Raising a lower bound a few operators at a time: one Ge–Ge σ bond and one Ge–H σ bond of digermane with its H3–Ge1–Ge2–H6 dihedral at 90°, with one electron removed

Digermane (Ge₂H₆, SMILES [GeH3][GeH3], with its heavy atoms numbered from the left), turned about its Ge1–Ge2 bond so that the dihedral H3–Ge1–Ge2–H6 is 90° (from 60°). Bond lengths in Å: Ge1–Ge2 2.36; Ge1–H4 1.50. We keep 4 electrons in 4 atom-centred combinations of RHF/def2-SVP orbitals, and freeze the other 66. They are 1 = sp(Ge1→H4), 2 = s(H4), 3 = sp(Ge1→Ge2), 4 = sp(Ge2→Ge1).

Let a_p and b_p remove an up and a down electron from orbital p, and E_pq = a_p†a_q + b_p†b_q. Then H = Σ h_pq E_pq + ½ Σ (pq|rs) (E_pq E_rs − δ_qr E_ps) is defined by these rounded integrals, with h_pq = h_qp and (pq|rs) = (qp|rs) = (rs|pq). Any others are set to zero. That can drop small repulsion integrals, apart from their mean field, which we add to h. With that and the rounding, this H is only a model of the active space. Energies are in millihartree.
h11 = −1258, h22 = −1361, h33 = −1326, h44 = −1129, h12 = −314, h13 = −141, h14 = −17, h23 = −12, h24 = −16, h34 = −305
(11|11) = 446, (11|22) = 383, (11|33) = 364, (11|44) = 235, (22|22) = 781, (22|33) = 269, (22|44) = 185, (33|33) = 457, (33|44) = 318, (44|44) = 458
(12|12) = 14, (13|13) = 40, (14|14) = 4, (23|23) = 4, (34|34) = 17
(11|12) = 21, (11|13) = 26, (11|14) = 8, (11|34) = 8, (22|12) = 20, (22|13) = 22, (22|14) = 11, (22|23) = −17, (22|24) = −3, (33|12) = −5, (33|13) = 22, (33|14) = −4, (33|23) = 6, (33|24) = −2, (33|34) = 38, (44|12) = −5, (44|13) = 12, (44|14) = −14, (44|23) = 5, (44|24) = −4, (44|34) = 38
(12|13) = 6, (12|14) = 2, (12|23) = −2, (12|34) = −2, (13|14) = −2, (13|23) = −4, (13|34) = 4, (14|23) = −2, (14|34) = −3

Here we take one electron away, and keep the same orbitals and geometry.

E₀ is the lowest energy of this finite-basis H for N↑ = 2 up and N↓ = 1 down electrons. Write u_p = a_p†a_p and d_p = b_p†b_p for the occupations. ⟨H⟩ is linear in the moments, the expectation values of normal-ordered products, which make up the reduced density matrices (RDMs). As H is real, we can take the state to be real, so that a product and its adjoint have the same moment. Minimizing ⟨H⟩ over all values of the moments that meet a chosen set of necessary conditions is a semidefinite program, and gives a lower bound (the variational 2-RDM method, or bootstrap).

The N-representability conditions that we impose are:
- Sum rules: ⟨(N↑ − 2)X⟩ = ⟨(N↓ − 1)X⟩ = 0, where X is 1, a_p†a_q or b_p†b_q.
- Box bounds: a product of occupations has a moment between 0 and 1, and any other moment is within ±0.5.
- ⟨A†A⟩ ≥ 0 for each single operator A that is a product of one or two creators or annihilators.
- The square O†O has ⟨O†O⟩ ≥ 0 for every real combination O of the operators in a chosen basis, so that their moment matrix ⟨A†B⟩ is positive semidefinite. It has a block for each way of changing N↑ and N↓: a†a (with b†b and 1), a†b, b†a, aa, ba, bb, a†a†, a†b†, b†b†, a, b, a† and b†. Complete blocks give the P (pair), Q (hole pair) and G (particle–hole) conditions.

This H is small enough to diagonalize, so we do that first. To make a trial state, we take the main kets of the exact lowest state, and optimize and round their amplitudes. This trial state, which we don't normalize, gives an upper bound. In its kets, pq creates the singlet pair a_p†b_q† + a_q†b_p†, pp creates a_p†b_p†, and a lone p creates a_p†.
ψ = 100|33 2⟩ + 85|34 2⟩ − 71|12 4⟩ − 70|12 3⟩ − 66|11 4⟩ + 66|33 1⟩ + 64|44 2⟩ − 63|22 3⟩ − 62|11 3⟩ − 62|22 4⟩ + 59|34 1⟩ + 45|44 1⟩ + 13|14 2⟩ + 11|13 2⟩ − 11|23 4⟩ − 6|13 4⟩
Its energy is U ≈ −3806.798, and its correlation energy, counted from the determinant of its most occupied natural orbitals, is 17.2. The orbitals hold 0.64, 0.83, 0.86 and 0.67 electrons. By the gap we mean U minus the lower bound, and by a gain or loss a rise or fall of the lower bound. We also solve with complete blocks beforehand, and use that bound and E₀ to judge our progress and decide when to stop.

We start with an empty basis. The bound is then −5175.

At each step we look for single operators or small groups that would rule out the current minimizer, and shortlist them, mainly by cheap estimates that use ψ. We try each candidate by solving again, and keep the one that raises the bound most per operator. Those that we show or work through are picked afterwards: the winner, and a sample that favours large gains and violations. Choices are made before rounding, and ties or very near ties are broken arbitrarily. Gains, losses and computed bounds follow from the rounded gaps, so a very small gain or loss shows as zero. Moments, matrix entries, weights and other diagnostics are each rounded from unrounded values, so they can disagree in the last digits, or show as zero when small. Numbers are computed in floating point unless they are called proved. Proved bounds are rounded outwards, and the windows between them come from the printed numbers, as do percentages. By the minimizer we mean the optimal moments, taken near their analytic centre if they aren't unique.

The dual solution is a certificate: it writes ⟨H⟩ as the bound plus nonnegative terms, such as weighted squares. A term's slack is its value in ψ, so the slacks add up to the gap and show where the bound, or ψ, falls short. In a tight certificate, an operator's square can therefore have a large weight only if the operator nearly annihilates ψ. A certificate's split into squares isn't unique, so squares that we quote in different places can come from different splits.

Step 1. The gap is 1368. We try 23 candidates, and show 5.
Terms with most slack, taking at most one from each block: 546(0.5 − ⟨b1†b2⟩) has 148; 458(0.5 − ⟨b3†b4⟩) has 112; 190(0.5 − ⟨a1†a3⟩) has 87.
The off-diagonal moments that lower the minimizer's energy most, relative to ψ, are ⟨b1†b2⟩ = 0.5 (0.23 in ψ; coefficient −628 in ⟨H⟩, counting every term with this moment), ⟨b3†b4⟩ = 0.5 (0.26 in ψ; coefficient −610 in ⟨H⟩), ⟨a1†a3⟩ = 0.5 (0.04 in ψ; coefficient −282 in ⟨H⟩) and ⟨b1†b3⟩ = 0.5 (0.29 in ψ; coefficient −282 in ⟨H⟩).
Gains from some candidates: d1 and b1†b2 → 88; b2†b1 and d2 → 88; a1†b1 and a1†b3 → 8; a1†b1, a1†b3 and a4†b2 → 12; b1 and b2 → 88.
A larger group can help where its members can't. So when progress is slow, we may also add many of a block's operators at once, and repeatedly drop those that the certificate needs least. Of the groups along the way that are small enough for one step (never over 14) and keep over 15% of the gain that the pruning starts with, we take the one that gains most per operator. Blocks that are hardly violated or lack fewer than four operators are left out. A dash means that the operators added gain too little to be worth pruning, or that pruning left no such group.
block | lowest eigenvalue if complete | missing operators | gain from all | group left by pruning | its gain | per operator
a†a | −5.5 | 33 | 1366 | 1, u1, a1†a2, a1†a4, a2†a1, a3†a1, u3, a3†a4, u4, d1, b1†b3, b2†b1, d2, b3†b1 | 752 | 54
a†b | −3.0 | 16 | 1133 | a1†b1, a1†b2, a1†b3, a1†b4, a2†b3, a2†b4, a3†b1, a3†b2, a3†b3, a3†b4, a4†b1, a4†b2, a4†b3, a4†b4 | 564 | 40
b†a | −2.8 | 16 | 656 | b1†a1, b1†a2, b1†a3, b1†a4, b2†a1, b2†a2, b3†a1, b3†a2, b3†a3, b3†a4, b4†a1, b4†a2, b4†a3, b4†a4 | 431 | 31
aa | −0.91 | 6 | 166 | a2a1, a3a1, a4a1, a3a2, a4a2, a4a3 | 166 | 28
ba | −2.7 | 16 | 1025 | b1a1, b2a1, b3a1, b4a1, b1a2, b2a2, b3a2, b4a2, b1a3, b2a3, b3a3, b4a3, b1a4, b2a4 | 730 | 52
bb | −1.0 | 6 | 57 | – | – | –
a†a† | −0.91 | 6 | 166 | a1†a2†, a1†a3†, a1†a4†, a2†a3†, a2†a4†, a3†a4† | 166 | 28
a†b† | −3.1 | 16 | 719 | a1†b1†, a1†b2†, a1†b3†, a1†b4†, a2†b1†, a2†b2†, a2†b3†, a2†b4†, a3†b1†, a3†b2†, a3†b3†, a3†b4†, a4†b3†, a4†b4† | 544 | 39
b†b† | −1.3 | 6 | 159 | b1†b2†, b1†b3†, b1†b4†, b2†b3†, b2†b4†, b3†b4† | 159 | 27
a | −0.28 | 4 | 2 | – | – | –
b | −0.50 | 4 | 355 | b1, b2, b3, b4 | 355 | 89
a† | −0.78 | 4 | 49 | – | – | –
b† | −0.78 | 4 | 21 | – | – | –
We keep b1, b2, b3 and b4.

Step 2. The gap is 1013. We try 25 candidates, and show 6.
Terms with most slack: 190(0.5 − ⟨a1†a3⟩) has 87; 80(0.5 + ⟨a1†b3†b1a3⟩) has 41; 80(0.5 + ⟨a1†b1†b3a3⟩) has 40.
Off the diagonal, the energy is lowered most by ⟨a1†a3⟩ = 0.5 (0.04 in ψ; coefficient −282 in ⟨H⟩), ⟨b1†b2⟩ = 0.31 (0.23 in ψ; coefficient −628 in ⟨H⟩) and ⟨a1†b3†b1a3⟩ = −0.5 (0.02 in ψ; coefficient 80 in ⟨H⟩).
Gains from some candidates: a1†b3 and a3†b1 → 26; a3†b2 and a4†b2 → 38; b1a1 and b3a3 → 40; b3a2 and b4a2 → 23; a1†b1†, a1†b2† and a2†b1† → 27; a1†b1†, a2†b1† and a4†b1† → 23.
We again try pruning whole blocks.
block | lowest eigenvalue if complete | missing operators | gain from all | group left by pruning | its gain | per operator
a†a | −5.6 | 33 | 1011 | 1, u1, a1†a2, a1†a3, a2†a1, a3†a1, u3, a4†a3, u4, d1, b1†b3, d2 | 453 | 38
a†b | −3.2 | 16 | 778 | a1†b1, a1†b2, a1†b3, a1†b4, a2†b1, a2†b2, a2†b3, a2†b4, a3†b1, a3†b2, a3†b3, a3†b4, a4†b1, a4†b2 | 554 | 40
b†a | −2.9 | 16 | 586 | b1†a1, b1†a2, b1†a3, b1†a4, b2†a1, b2†a2, b3†a1, b3†a2, b3†a3, b3†a4, b4†a1, b4†a2, b4†a3, b4†a4 | 351 | 25
aa | −0.93 | 6 | 174 | a2a1, a3a1, a4a1, a3a2, a4a2, a4a3 | 174 | 29
ba | −2.8 | 16 | 670 | b1a1, b2a1, b3a1, b4a1, b3a2, b4a2, b1a3, b2a3, b3a3, b4a3, b1a4, b2a4, b3a4, b4a4 | 521 | 37
bb | −1.0 | 6 | 57 | b2b1, b3b2, b4b2, b4b3 | 51 | 13
a†a† | −0.93 | 6 | 174 | a1†a2†, a1†a3†, a1†a4†, a2†a3†, a2†a4†, a3†a4† | 174 | 29
a†b† | −3.0 | 16 | 656 | a1†b1†, a1†b2†, a1†b3†, a1†b4†, a2†b1†, a2†b2†, a2†b3†, a2†b4†, a3†b1†, a3†b2†, a3†b3†, a3†b4†, a4†b3†, a4†b4† | 505 | 36
b†b† | −0.85 | 6 | 52 | b1†b2†, b1†b3†, b1†b4†, b2†b3†, b2†b4†, b3†b4† | 52 | 8.7
a | −0.31 | 4 | 18 | – | – | –
a† | −0.79 | 4 | 58 | a1†, a2†, a3†, a4† | 58 | 15
We keep a1†b1, a1†b2, a1†b3, a1†b4, a2†b1, a2†b2, a2†b3, a2†b4, a3†b1, a3†b2, a3†b3, a3†b4, a4†b1 and a4†b2.

In tables, O combines the new operators, and perhaps some already in the basis, so that its square has a negative average at the minimizer.

Steps 3 to 8, showing only what we keep:
step | gap | add | O | ⟨O†O⟩ | in ψ | gain
3 | 459 | a4†b3 | a4†b2 − a4†b3 | −1.5 | 0.02 | 88
4 | 371 | a4†b4 | a4†b3 − 0.8 a4†b4 | −1.1 | 0.02 | 136
5 | 234.6 | b2a1, b2a2 | b2a2 − 0.9 b2a1 | −0.46 | <0.001 | 63.0
6 | 171.6 | b1a1 | b1a1 − 0.7 b2a2 | −0.13 | 0.010 | 21.0
7 | 150.6 | b3a3 | b1a1 − 0.9 b2a2 − 0.8 b3a3 | −0.28 | 0.11 | 17.4
8 | 133.2 | b2b1, b4b2 | b2b1 − b4b2 | −1.0 | 0 | 19.0

Step 9. The gap is 114.2. We try 22 candidates.
Slack in each block or other part of the certificate, leaving out any that rounds to zero: box bounds 88, single operators 2, a†b 23, ba 1.
Terms with most slack: 38(0.5 + ⟨u2a1†a4⟩) has 20; the square of a1†b4 + 0.79 a1†b2 + 0.67 a3†b3 + 0.57 a1†b1 + … with weight 32 has 19; 22(0.5 + ⟨u4a2†a3⟩) has 11.
Off the diagonal, the energy is lowered most by ⟨a1†a3⟩ = 0.44 (0.04 in ψ; coefficient −282 in ⟨H⟩), ⟨b3†b4⟩ = 0.32 (0.26 in ψ; coefficient −610 in ⟨H⟩) and ⟨d2b1†b3⟩ = −0.5 (0.00 in ψ; coefficient 48 in ⟨H⟩).
As a check, we then solve for each operator not yet in block ba, with these gains: b3a1 → 7.8; b4a1 → 1.4; b1a2 → 0.6; b3a2 → 3.5; b4a2 → 0.9; b1a3 → 1.8; b2a3 → 2.8; b4a3 → 0.5; b1a4 → 3.1; b2a4 → 4.6; b3a4 → 1.9; b4a4 → 6.0.
And for each not yet in block bb: b3b1 → 11.0; b4b1 → 4.0; b3b2 → 19.0; b4b3 → 13.0.
The best of these is also the best of our candidates. We keep b3b2, which takes a pair from s(H4) and sp(Ge1→Ge2).

Step 10. The gap is 95.2. We try 22 candidates, and show 11.
(a) The minimizer has ⟨a1†a3⟩ = 0.44 (0.04 in ψ; coefficient −282 in ⟨H⟩) and ⟨a2†a3⟩ = −0.30 (0.00 in ψ; coefficient −24 in ⟨H⟩). For A = a1†a2†, B = a1†a3† and C = a2†a3†,
⟨A†A⟩ = 1 − ⟨u1⟩ − ⟨u2⟩ + ⟨u1u2⟩ = 0
⟨A†B⟩ = −⟨a2†a3⟩ + ⟨u1a2†a3⟩ = 0.5, ⟨B†B⟩ = 1 − ⟨u1⟩ − ⟨u3⟩ + ⟨u1u3⟩ = 0.13
⟨A†C⟩ = ⟨a1†a3⟩ − ⟨u2a1†a3⟩ = 0.5, ⟨B†C⟩ = −⟨a1†a2⟩ + ⟨u3a1†a2⟩ = −0.5, ⟨C†C⟩ = 1 − ⟨u2⟩ − ⟨u3⟩ + ⟨u2u3⟩ = 0.36
So O = A − 0.9B − 0.8C has ⟨O†O⟩ = −2.1, against 0.03 in ψ.
Adding a1†a2†, a1†a3† and a2†a3† gains 22.2.
(b) The minimizer has ⟨d1b2†b3⟩ = 0.5 (0.00 in ψ; coefficient −12 in ⟨H⟩), ⟨d1d2⟩ = 0 and ⟨d1d3⟩ = 0. For O = b2b1 − b3b1,
⟨O†O⟩ = ⟨d1d2⟩ + ⟨d1d3⟩ − 2⟨d1b2†b3⟩ = 0.00 + 0.00 − 1.00 = −1.00, against 0 in ψ.
Adding b3b1 would constrain ⟨d1b2†b3⟩ and ⟨d3b1†b2⟩, whose box-bound terms have slack 5 + 2 = 7. It gains 15.0.
(c) The minimizer has ⟨b1†b4†b3b2⟩ = 0.5 (0.00 in ψ; coefficient −4 in ⟨H⟩), ⟨d1d4⟩ = 0 and ⟨d2d3⟩ = 0. For O = b4b1 − b3b2,
⟨O†O⟩ = ⟨d1d4⟩ + ⟨d2d3⟩ − 2⟨b1†b4†b3b2⟩ = 0.00 + 0.00 − 1.00 = −1.00, against 0 in ψ.
Adding b4b1 would constrain ⟨b1†b4†b3b2⟩ and ⟨d4b1†b2⟩, whose box-bound terms have slack 2 + 2 = 4. It gains 6.0.
Gains from other candidates: b4†b2 and b4†b3 → 9.5; a2a1 and a4a2 → 17.2; b4a1 → 1.4; b3a2 → 3.5; b2a4 → 4.6; b3a4 → 1.9; b4a4 → 6.0; b4b3 → 13.0.
We keep b3b1, which takes a pair from sp(Ge1→H4) and sp(Ge1→Ge2).

Step 11. The gap is 80.2. We try 22 candidates, and show 9.
Terms with most slack: 38(0.5 + ⟨u2a1†a4⟩) has 20; the square of a1†b4 + 0.79 a1†b2 + 0.67 a3†b3 + 0.57 a1†b1 + … with weight 32 has 19.
(a) The minimizer has ⟨a1†a3⟩ = 0.44 (0.04 in ψ; coefficient −282 in ⟨H⟩) and ⟨a2†a3⟩ = −0.30 (0.00 in ψ; coefficient −24 in ⟨H⟩). For A = a1†a2†, B = a1†a3† and C = a2†a3†,
⟨A†A⟩ = 1 − ⟨u1⟩ − ⟨u2⟩ + ⟨u1u2⟩ = 0
⟨A†B⟩ = −⟨a2†a3⟩ + ⟨u1a2†a3⟩ = 0.5, ⟨B†B⟩ = 1 − ⟨u1⟩ − ⟨u3⟩ + ⟨u1u3⟩ = 0.13
⟨A†C⟩ = ⟨a1†a3⟩ − ⟨u2a1†a3⟩ = 0.5, ⟨B†C⟩ = −⟨a1†a2⟩ + ⟨u3a1†a2⟩ = −0.5, ⟨C†C⟩ = 1 − ⟨u2⟩ − ⟨u3⟩ + ⟨u2u3⟩ = 0.36
So O = A − 0.9B − 0.8C has ⟨O†O⟩ = −2.1, against 0.03 in ψ.
Adding a1†a2†, a1†a3† and a2†a3† gains 22.2.
(b) The minimizer has ⟨u2a1†a4⟩ = −0.5 (0.02 in ψ; coefficient 22 in ⟨H⟩), ⟨u1u2⟩ = 0 and ⟨u2u4⟩ = 0.13. For O = a2a1 − 0.9 a4a2,
⟨O†O⟩ = ⟨u1u2⟩ + 0.81⟨u2u4⟩ + 1.8⟨u2a1†a4⟩ = 0.00 + 0.11 − 0.90 = −0.79, against 0.28 in ψ.
Adding a2a1 and a4a2 would constrain ⟨u2a1†a4⟩, whose box-bound term has slack 20. They gain 17.2.
(c) The minimizer has ⟨u4a2†a3⟩ = −0.5 (0.01 in ψ; coefficient 10 in ⟨H⟩), ⟨u4a1†a3⟩ = 0.5 (0.01 in ψ; coefficient 30 in ⟨H⟩), ⟨u3a1†a2⟩ = −0.03 (0.25 in ψ; coefficient −2 in ⟨H⟩), ⟨u1⟩ = 0.36, ⟨u2⟩ = 0.64, ⟨u4⟩ = 0.49, ⟨u1u3⟩ = 0, ⟨u2u3⟩ = 0.51 and ⟨a1†a2⟩ = 0.47. For O = a3†a2 − 0.9 a3†a1 + 0.8 u4,
⟨O†O⟩ = [⟨u2⟩ − ⟨u2u3⟩] + 0.81[⟨u1⟩ − ⟨u1u3⟩] + 0.64⟨u4⟩ − 1.8[⟨a1†a2⟩ − ⟨u3a1†a2⟩] + 1.6⟨u4a2†a3⟩ − 1.44⟨u4a1†a3⟩ = 0.13 + 0.29 + 0.31 − 0.90 − 0.80 − 0.72 = −1.69, against 0.34 in ψ.
Adding a3†a1, a3†a2 and u4 would constrain ⟨u4a2†a3⟩ and ⟨u4a1†a3⟩, whose box-bound terms have slack 11 + 9 = 20. They gain 13.8.
Gains from other candidates: a4a1, a4a2 and a4a3 → 22.2; b3a1 → 7.8; b4b1 → 2.0; b4b3 → 2.0; a1†a2† and a2†a3† → 8.8; a1†a2† and a3†a4† → 2.0.
We keep a2a1 and a4a2.

Step 12. The gap is 63.0. We try 24 candidates, and show 11.
(a) The minimizer has ⟨u4a2†a3⟩ = −0.5 (0.01 in ψ; coefficient 10 in ⟨H⟩), ⟨u4a1†a3⟩ = 0.5 (0.01 in ψ; coefficient 30 in ⟨H⟩), ⟨u4a1†a2⟩ = 0.5 (0.23 in ψ; coefficient −10 in ⟨H⟩), ⟨u1u4⟩ = 0.34, ⟨u2u4⟩ = 0.14 and ⟨u3u4⟩ = 0. For O = a4a3 + 0.9 a4a2 − 0.8 a4a1,
⟨O†O⟩ = ⟨u3u4⟩ + 0.81⟨u2u4⟩ + 0.64⟨u1u4⟩ + 1.8⟨u4a2†a3⟩ − 1.6⟨u4a1†a3⟩ − 1.44⟨u4a1†a2⟩ = 0.00 + 0.11 + 0.22 − 0.90 − 0.80 − 0.72 = −2.09, against 0.03 in ψ.
Adding a4a1 and a4a3 would constrain ⟨u4a2†a3⟩, ⟨u4a1†a3⟩, ⟨u4a1†a2⟩ and ⟨a1†a2†a4a3⟩, whose box-bound terms have slack 11 + 9 + 2 + 2 = 24. They gain 24.2, and separately they gain 2.2 and 12.8.
(b) The minimizer has ⟨b1†b2†b4b3⟩ = −0.5 (0.00 in ψ; coefficient 4 in ⟨H⟩), ⟨d1d2⟩ = 0 and ⟨d3d4⟩ = 0. For O = b2b1 + b4b3,
⟨O†O⟩ = ⟨d1d2⟩ + ⟨d3d4⟩ + 2⟨b1†b2†b4b3⟩ = 0.00 + 0.00 − 1.00 = −1.00, against 0 in ψ.
Adding b4b3 would constrain ⟨b1†b2†b4b3⟩, whose box-bound term has slack 2. It gains 2.0.
(c) The minimizer has ⟨a1†a2†a4a3⟩ = −0.5 (0.00 in ψ; coefficient 4 in ⟨H⟩) and ⟨u1u2⟩ = 0.02. For O = a2a1 + a4a3,
⟨O†O⟩ = ⟨u1u2⟩ + ⟨u3u4⟩ + 2⟨a1†a2†a4a3⟩ = 0.02 + 0.00 − 1.00 = −0.98, against 0.01 in ψ.
Adding a4a3 would constrain ⟨u4a2†a3⟩ and ⟨a1†a2†a4a3⟩, whose box-bound terms have slack 11 + 2 = 13. It gains 12.8.
Gains from other candidates: a2†a1, a2†a3 and u4 → 15.5; a3a1 → 3.7; b3a1 → 8.2; b3a2 → 3.4; b2a3 → 2.7; b1a4 → 3.2; b4b1 → 2.0; a1†a2† and a2†a3† → 8.8.
We keep a4a3, which takes a pair from sp(Ge1→Ge2) and sp(Ge2→Ge1).

Step 13. The gap is 50.2. We try 22 candidates, and show 10.
Slack by part: box bounds 21, single operators 1, a†b 23, aa 4, ba 1.
(a) The minimizer has ⟨a1†a3⟩ = 0.45 (0.04 in ψ; coefficient −282 in ⟨H⟩), ⟨u1⟩ = 0.36, ⟨u2⟩ = 0.66, ⟨u3⟩ = 0.50, ⟨u1u2⟩ = 0.02, ⟨u2u3⟩ = 0.50 and ⟨u2a1†a3⟩ = −0.05. For O = a1†a2† − 0.7 a2†a3†,
⟨O†O⟩ = [1 − ⟨u1⟩ − ⟨u2⟩ + ⟨u1u2⟩] + 0.49[1 − ⟨u2⟩ − ⟨u3⟩ + ⟨u2u3⟩] − 1.4[⟨a1†a3⟩ − ⟨u2a1†a3⟩] = 0.00 + 0.17 − 0.70 = −0.53, against 0.073 in ψ.
Adding a1†a2† and a2†a3† gains 8.5.
(b) The minimizer has ⟨d3a2†a3⟩ = −0.14 (−0.01 in ψ; coefficient 12 in ⟨H⟩), ⟨u1d1⟩ = 0.062 (0.10 in ψ), ⟨u2d3⟩ = 0.28, ⟨u3d3⟩ = 0.21, ⟨a1†b1†b3a2⟩ = 0.149 and ⟨a1†b1†b3a3⟩ = 0.03. For O = b1a1 − 0.7 b3a2 − 0.4 b3a3,
⟨O†O⟩ = ⟨u1d1⟩ + 0.49⟨u2d3⟩ + 0.16⟨u3d3⟩ − 1.4⟨a1†b1†b3a2⟩ − 0.8⟨a1†b1†b3a3⟩ + 0.56⟨d3a2†a3⟩ = 0.062 + 0.137 + 0.034 − 0.209 − 0.024 − 0.078 = −0.078, against 0.024 in ψ.
Adding b3a2 gains 3.4.
(c) The minimizer has ⟨u4a1†a3⟩ = 0.5 (0.01 in ψ; coefficient 30 in ⟨H⟩), ⟨u1u4⟩ = 0.34 and ⟨u3u4⟩ = 0.00. For O = a4a3 − 0.7 a4a1,
⟨O†O⟩ = ⟨u3u4⟩ + 0.49⟨u1u4⟩ − 1.4⟨u4a1†a3⟩ = 0.00 + 0.17 − 0.70 = −0.53, against 0.073 in ψ.
Adding a4a1 would constrain ⟨u4a1†a3⟩ and ⟨u4a1†a2⟩, whose box-bound terms have slack 9 + 2 = 11. It gains 11.4.
Gains from other candidates: u1, a1†a3 and a1†a4 → 15.1; a3a2 → 4.7; b3a1 and b4a4 → 17.2; b4a1 → 1.6; b3a4 → 2.1; b4b3 → 2.0; a1†a2†, a2†a3† and a2†a4† → 14.7.
We keep a4a1, which takes a pair from sp(Ge1→H4) and sp(Ge2→Ge1). The operator a4a1 − 0.8 a4a2 takes an electron from the antibonding combination of sp(Ge1→H4) and s(H4), φ1 − 0.8φ2 (where φ_p is orbital p), which holds only 0.013 up electrons. So its square averages to only 0.0075 in ψ, against 0.18 for a4a1 alone. The new certificate has a4a1 in the square of a4a3 + 0.44 a4a2 − 0.3 a4a1, with weight 30, and its cross terms with a4a1 supply −8.0 of the coefficient −10 of ⟨u4a1†a2⟩ in ⟨H⟩.

Step 14. The gap is 38.8. We try 22 candidates, and show 8.
Terms with most slack: the square of a1†b4 + 0.82 a1†b2 + 0.71 a3†b3 + 0.57 a3†b4 + … with weight 30 has 19; 20(0.5 − ⟨u2a3†a4⟩) has 3.9.
(a) The minimizer has ⟨d3a1†a3⟩ = 0.22 (0.01 in ψ; coefficient 44 in ⟨H⟩), ⟨a1†b3†b4a4⟩ = −0.12 (0.01 in ψ; coefficient −6 in ⟨H⟩), ⟨u1d3⟩ = 0.08, ⟨u3d3⟩ = 0.21, ⟨u4d4⟩ = 0.06 and ⟨a3†b3†b4a4⟩ = 0.15. For O = b3a1 + 0.9 b4a4 − 0.8 b3a3,
⟨O†O⟩ = ⟨u1d3⟩ + 0.81⟨u4d4⟩ + 0.64⟨u3d3⟩ + 1.8⟨a1†b3†b4a4⟩ − 1.6⟨d3a1†a3⟩ − 1.44⟨a3†b3†b4a4⟩ = 0.08 + 0.05 + 0.13 − 0.22 − 0.35 − 0.22 = −0.53, against 0.10 in ψ.
Adding b3a1 and b4a4 gains 17.3, and separately they gain 8.6 and 7.1.
(b) The minimizer has ⟨d1a1†a4⟩ = −0.054 (0.00 in ψ; coefficient 16 in ⟨H⟩), ⟨a2†b2†b1a4⟩ = 0.031 (0.00 in ψ; coefficient 0 in ⟨H⟩), ⟨u1d1⟩ = 0.061 (0.10 in ψ), ⟨u2d2⟩ = 0.07, ⟨u4d1⟩ = 0.10, ⟨a1†b1†b2a2⟩ = 0.060, ⟨a1†b1†b3a3⟩ = 0.03, ⟨a2†b2†b3a3⟩ = −0.01 and ⟨a3†b3†b1a4⟩ = 0.09. For O = b1a1 − 0.8 b2a2 + 0.8 b1a4 − 0.4 b3a3,
⟨O†O⟩ = ⟨u1d1⟩ + 0.64⟨u2d2⟩ + 0.64⟨u4d1⟩ + 0.16⟨u3d3⟩ − 1.6⟨a1†b1†b2a2⟩ + 1.6⟨d1a1†a4⟩ − 0.8⟨a1†b1†b3a3⟩ − 1.28⟨a2†b2†b1a4⟩ + 0.64⟨a2†b2†b3a3⟩ − 0.64⟨a3†b3†b1a4⟩ = 0.203 (diagonal) − 0.310 (cross terms) = −0.107, against 0.021 in ψ.
Adding b1a4 gains 3.2.
Gains from other candidates: a1†a3 and a1†a4 → 4.2; a4†a1, a4†a3 and u4 → 18.6; a3a2 → 22.0; b2a4 → 4.5; b4a4 → 7.1; b4b3 → 2.0.
We keep a3a2, which takes a pair from s(H4) and sp(Ge1→Ge2). The operator a3a2 − 1.1 a4a2 takes an electron from the antibonding combination of sp(Ge1→Ge2) and sp(Ge2→Ge1), φ3 − 1.1φ4, which holds only 0.006 up electrons. So its square averages to only 0.0047 in ψ, against 0.33 for a3a2 alone. The new certificate has a3a2 in the square of a2a1 − 0.46 a4a2 + 0.42 a3a2 − 0.09 a4a1 + …, with weight 51, and its cross terms with a3a2 supply all of the coefficient −4 of ⟨a1†a4†a3a2⟩ in ⟨H⟩.

Step 15. The gap is 16.79. We try 24 candidates, and show 12.
Slack by part: box bounds 5.5, single operators 1.7, a†b 8.5, aa 0.7, ba 0.4.
Terms with most slack: the square of a4†b4 + 0.85 a1†b4 − 0.69 a4†b3 + 0.55 a1†b2 + … with weight 75 has 4.9; 4.0(0.5 − ⟨b1†b4†b3b2⟩) has 2.0; 4.0(0.5 + ⟨b1†b2†b4b3⟩) has 2.0.
(a) The minimizer has ⟨b1†b2†b4b3⟩ = −0.5 (0.00 in ψ; coefficient 4 in ⟨H⟩), ⟨d2⟩ = 0.18, ⟨d4⟩ = 0.24, ⟨d1d4⟩ = 0 and ⟨d2d3⟩ = 0. For O = b3†b2 − 0.9 b1†b4,
⟨O†O⟩ = [⟨d2⟩ − ⟨d2d3⟩] + 0.81[⟨d4⟩ − ⟨d1d4⟩] + 1.8⟨b1†b2†b4b3⟩ = 0.18 + 0.19 − 0.90 = −0.53, against 0.37 in ψ.
Adding b1†b4 and b3†b2 gains 1.15.
(b) The minimizer has ⟨d1d2⟩ = 0 and ⟨d3d4⟩ = 0. For O = b2b1 + b4b3,
⟨O†O⟩ = ⟨d1d2⟩ + ⟨d3d4⟩ + 2⟨b1†b2†b4b3⟩ = 0.00 + 0.00 − 1.00 = −1.00, against 0 in ψ.
Adding b4b3 gains 2.00.
(c) The minimizer has ⟨u1u3⟩ = 0 (0.20 in ψ), ⟨u1a3†a4⟩ = 0.34 (0.19 in ψ; coefficient 20 in ⟨H⟩), ⟨a1†a4†a3a2⟩ = −0.05 (0.24 in ψ; coefficient −4 in ⟨H⟩), ⟨u1u4⟩ = 0.35, ⟨u2u3⟩ = 0.51 and ⟨u3a1†a2⟩ = 0.38. For O = a3a1 − 0.5 a4a1 − 0.5 a3a2,
⟨O†O⟩ = ⟨u1u3⟩ + 0.25⟨u1u4⟩ + 0.25⟨u2u3⟩ − ⟨u1a3†a4⟩ − ⟨u3a1†a2⟩ + 0.5⟨a1†a4†a3a2⟩ = 0.00 + 0.09 + 0.13 − 0.34 − 0.38 − 0.03 = −0.53, against 0.005 in ψ.
Adding a3a1 gains 6.44.
Gains from other candidates: b1†b2 and b3†b4 → 1.15; b3†b1 and b4†b2 → 1.19; b3a1 → 2.82; b3a1 and b2a4 → 6.02; b3a2 → 2.20; b1a3 → 0.63; b1a4 → 0.55; b4a4 → 4.74; b4b1 → 2.00.
We keep a3a1, which takes a pair from sp(Ge1→H4) and sp(Ge1→Ge2). The operator a3a1 − 1.1 a4a1 takes an electron from the antibonding combination of sp(Ge1→Ge2) and sp(Ge2→Ge1), φ3 − 1.1φ4, which holds only 0.006 up electrons. So its square averages to only 0.0035 in ψ, against 0.20 for a3a1 alone. The new certificate has a3a1 in the square of a3a1 − 0.65 a4a1 − 0.2 a3a2 + 0.06 a4a3 + …, with weight 38, and its cross terms with a3a1 supply −4.2 of the coefficient −16 of ⟨u3a1†a4⟩ in ⟨H⟩.

Step 16. The gap is 10.35. We try 23 candidates, and show 7.
Terms with most slack: the square of a4†b4 − 0.85 a4†b3 + 0.72 a1†b4 + 0.43 a1†b2 + … with weight 105 has 2.9; 4.0(0.5 − ⟨b1†b4†b3b2⟩) has 2.0.
Off the diagonal, the energy is lowered most by ⟨b3†b4⟩ = 0.270 (0.255 in ψ; coefficient −610 in ⟨H⟩), ⟨a1†a3⟩ = 0.050 (0.040 in ψ; coefficient −282 in ⟨H⟩), ⟨b1†b4†b3b2⟩ = 0.5 (0.00 in ψ; coefficient −4 in ⟨H⟩) and ⟨b1†b2†b4b3⟩ = −0.5 (0.00 in ψ; coefficient 4 in ⟨H⟩).
add | O | ⟨O†O⟩ | in ψ | gain
b1†b2, b3†b4 | b1†b2 − b3†b4 | −0.59 | 0.41 | 1.18
b1†b4, b3†b2 | b1†b4 − b3†b2 | −0.59 | 0.41 | 1.18
b4a1 | b2a1 − 0.7 b2a2 − 0.5 b4a1 | −0.015 | 0.0010 | 2.87
b1a2 | b1a1 − 0.8 b1a2 | −0.016 | 0.0001 | 0.32
b4a4 | b4a4 − 0.5 b3a3 | −0.039 | 0.0040 | 3.25
b4b1 | b4b1 − b3b2 | −1.0 | 0 | 2.00
b4b3 | b2b1 + b4b3 | −1.0 | 0 | 2.00
We keep b4a4, which takes a pair from sp(Ge2→Ge1). To see why b4a4 and b3a3 go together, note that b4a4|44 2⟩ = b3a3|33 2⟩. These kets have amplitudes 64 and 100 in ψ, so they cancel in b4a4 − 0.64 b3a3. Its square averages to 0.00009 in ψ, against 0.072 for b4a4 alone. The new certificate has b4a4 in the square of b4a4 − 0.63 b3a3 + 0.05 b2a1 − 0.04 b1a1 + …, with weight 161.

Step 17. The gap is 7.10. We try 23 candidates.
Terms with most slack: 4.0(0.5 − ⟨b1†b4†b3b2⟩) has 2.0; 4.0(0.5 + ⟨b1†b2†b4b3⟩) has 2.0.
Off the diagonal, the energy is lowered most by ⟨b3†b4⟩ = 0.262 (0.255 in ψ; coefficient −610 in ⟨H⟩), ⟨a1†a3⟩ = 0.053 (0.040 in ψ; coefficient −282 in ⟨H⟩) and ⟨b1†b4†b3b2⟩ = 0.5 (0.00 in ψ; coefficient −4 in ⟨H⟩).
As a check, we then solve for each operator not yet in block ba, with these gains: b3a1 → 0.77; b4a1 → 0.78; b1a2 → 0.10; b3a2 → 0.72; b4a2 → 0.69; b1a3 → 0.61; b2a3 → 0.58; b4a3 → 1.53; b1a4 → 0.82; b2a4 → 0.23; b3a4 → 1.16.
And for each not yet in block bb: b4b1 → 2.00; b4b3 → 2.00.
The best of these is also the best of our candidates. We keep b4b1, which takes a pair from sp(Ge1→H4) and sp(Ge2→Ge1).

Step 18. The gap is 5.10. We try 23 candidates, and show 6.
Slack by part: box bounds 2.0, a†b 2.4, aa 0.6, ba 0.1.
Off the diagonal, the energy is lowered most by ⟨b3†b4⟩ = 0.262 (0.255 in ψ; coefficient −610 in ⟨H⟩), ⟨a1†a3⟩ = 0.053 (0.040 in ψ; coefficient −282 in ⟨H⟩), ⟨b1†b2†b4b3⟩ = −0.5 (0.00 in ψ; coefficient 4 in ⟨H⟩) and ⟨d3a3†a4⟩ = 0.155 (0.164 in ψ; coefficient 76 in ⟨H⟩).
add | O | ⟨O†O⟩ | in ψ | gain
b1†b3, b1†b4, b3†b2 | b1†b4 − 0.9 b3†b2 − 0.4 b1†b3 | −0.68 | 0.22 | 1.86
b1†b4, b3†b2 | b1†b4 − b3†b2 | −0.58 | 0.41 | 1.16
b4a2 | b2a2 + 0.9 b4a4 − 0.8 b4a2 − 0.7 b3a3 | −0.036 | 0.0038 | 0.69
b4a3 | b4a4 − 0.8 b4a3 | −0.023 | 0.0002 | 1.53
b4b3 | b2b1 + b4b3 | −1.0 | 0 | 2.00
b1†b2†, b2†b3†, b3†b4† | b1†b2† + b3†b4† − 0.7 b2†b3† | −0.46 | 0.54 | 1.02
We keep b4b3, which takes a pair from sp(Ge1→Ge2) and sp(Ge2→Ge1).

Step 19. The gap is 3.10. We try 21 candidates.
Slack by part: a†b 2.41, aa 0.59, ba 0.10.
Terms with most slack: the square of a1†b4 + 0.82 a4†b4 − 0.7 a4†b3 + 0.61 a2†b3 + … with weight 88 has 1.0; the square of a4a2 − 0.81 a4a1 + 0.78 a3a1 − 0.71 a3a2 + … with weight 27 has 0.35.
As a check, we then solve for each operator not yet in block ba, with these gains: b3a1 → 0.77; b4a1 → 0.78; b1a2 → 0.10; b3a2 → 0.72; b4a2 → 0.69; b1a3 → 0.61; b2a3 → 0.58; b4a3 → 1.53; b1a4 → 0.82; b2a4 → 0.23; b3a4 → 1.16.
The best of these is also the best of our candidates. We keep b4a3, which takes a pair from sp(Ge1→Ge2) and sp(Ge2→Ge1). The operator b4a3 − 0.8 b3a3 takes an electron from the antibonding combination of sp(Ge2→Ge1) and sp(Ge1→Ge2), φ4 − 0.8φ3, which holds only 0.002 down electrons. So its square averages to only 0.0007 in ψ, against 0.13 for b4a3 alone. The new certificate has b4a3 in the square of b4a3 − 0.73 b3a3 − 0.22 b4a4 − 0.05 b1a1 + …, with weight 369.

With 38 operators added, the bound is −3808.366 and the gap is 1.568. We stop here to keep the program small.

If a square averages to −v at the minimizer, forcing it up to zero should raise the bound by about kv²/2, where k is its stiffness. A new operator often gains more than that, since it allows other squares too. One extra solve gives the stiffness of every square: 1/k = gᵀ(∇²Φ)⁻¹g, where g is the gradient of that average with respect to the independent moments, and Φ = −μ Σ log det is the interior-point solver's barrier, summed over the blocks and scalar inequalities, at the central path's point with μ = gap/200. These estimates can be a poor guide, so we leave them out at steps where box bounds account for much of the gap, and out of a step's table, or its set of worked examples, if that has an estimate far above the gap.

To judge what completing one block would gain, we can add up kv²/2 over the negative eigenvectors that it would have at the last minimizer:
block | lowest eigenvalue | Σ kv²/2 | gain
a†a | −0.021 | 1.7 | 1.420
b†a | −0.018 | 0.12 | 0.687
ba | −0.019 | 0.65 | 1.045
a†a† | 0 | 0 | 0.000
a†b† | 0 | 0 | 0.000
b†b† | 0.0042 | 0 | 0.000
Completing every block, which gives all of P, Q and G, would leave a gap of 0.126. Adding the T1 and T2 conditions as well, ⟨O†O + OO†⟩ ≥ 0 for every cubic O, would leave 0.126.

The sum-of-squares certificate for the conditions that we chose, rounded to rational numbers and verified in exact arithmetic, proves E₀ ≥ −3808.366. These are some of its main squares:
weight | operator | slack
593 | a3†b4 − 0.48 a3†b3 + 0.25 a4†b4 + 0.1 a1†b4 + … | 0.08
525 | a1†b1 − 0.61 a1†b2 + 0.54 a2†b1 − 0.11 a1†b3 + … | 0.08
499 | a2†b3 + 0.62 a1†b3 − 0.1 a2†b1 + 0.05 a2†b4 + … | 0.06
419 | b2a1 − 0.74 b1a1 − 0.37 b2a2 − 0.04 b3a3 + … | 0.03
369 | b4a3 − 0.73 b3a3 − 0.22 b4a4 − 0.04 b1a1 + … | 0.02
326 | a3†b3 + 0.66 a4†b3 + 0.16 a4†b4 − 0.15 a3†b1 + … | 0.02
The operator a3†b4 − 0.8 a3†b3 takes an electron from the antibonding combination of sp(Ge2→Ge1) and sp(Ge1→Ge2), φ4 − 0.8φ3, which holds only 0.002 down electrons. So its square averages to only 0.0027 in ψ, against 0.074 for a3†b4 alone.

With the trial state, we have proved −3808.366 ≤ E₀ ≤ −3806.797, a window of 1.569, or 9.1% of ψ's correlation energy. Our earlier diagonalization gave E₀ ≈ −3806.924, so the lower bound is off by 1.442 and the upper by 0.127.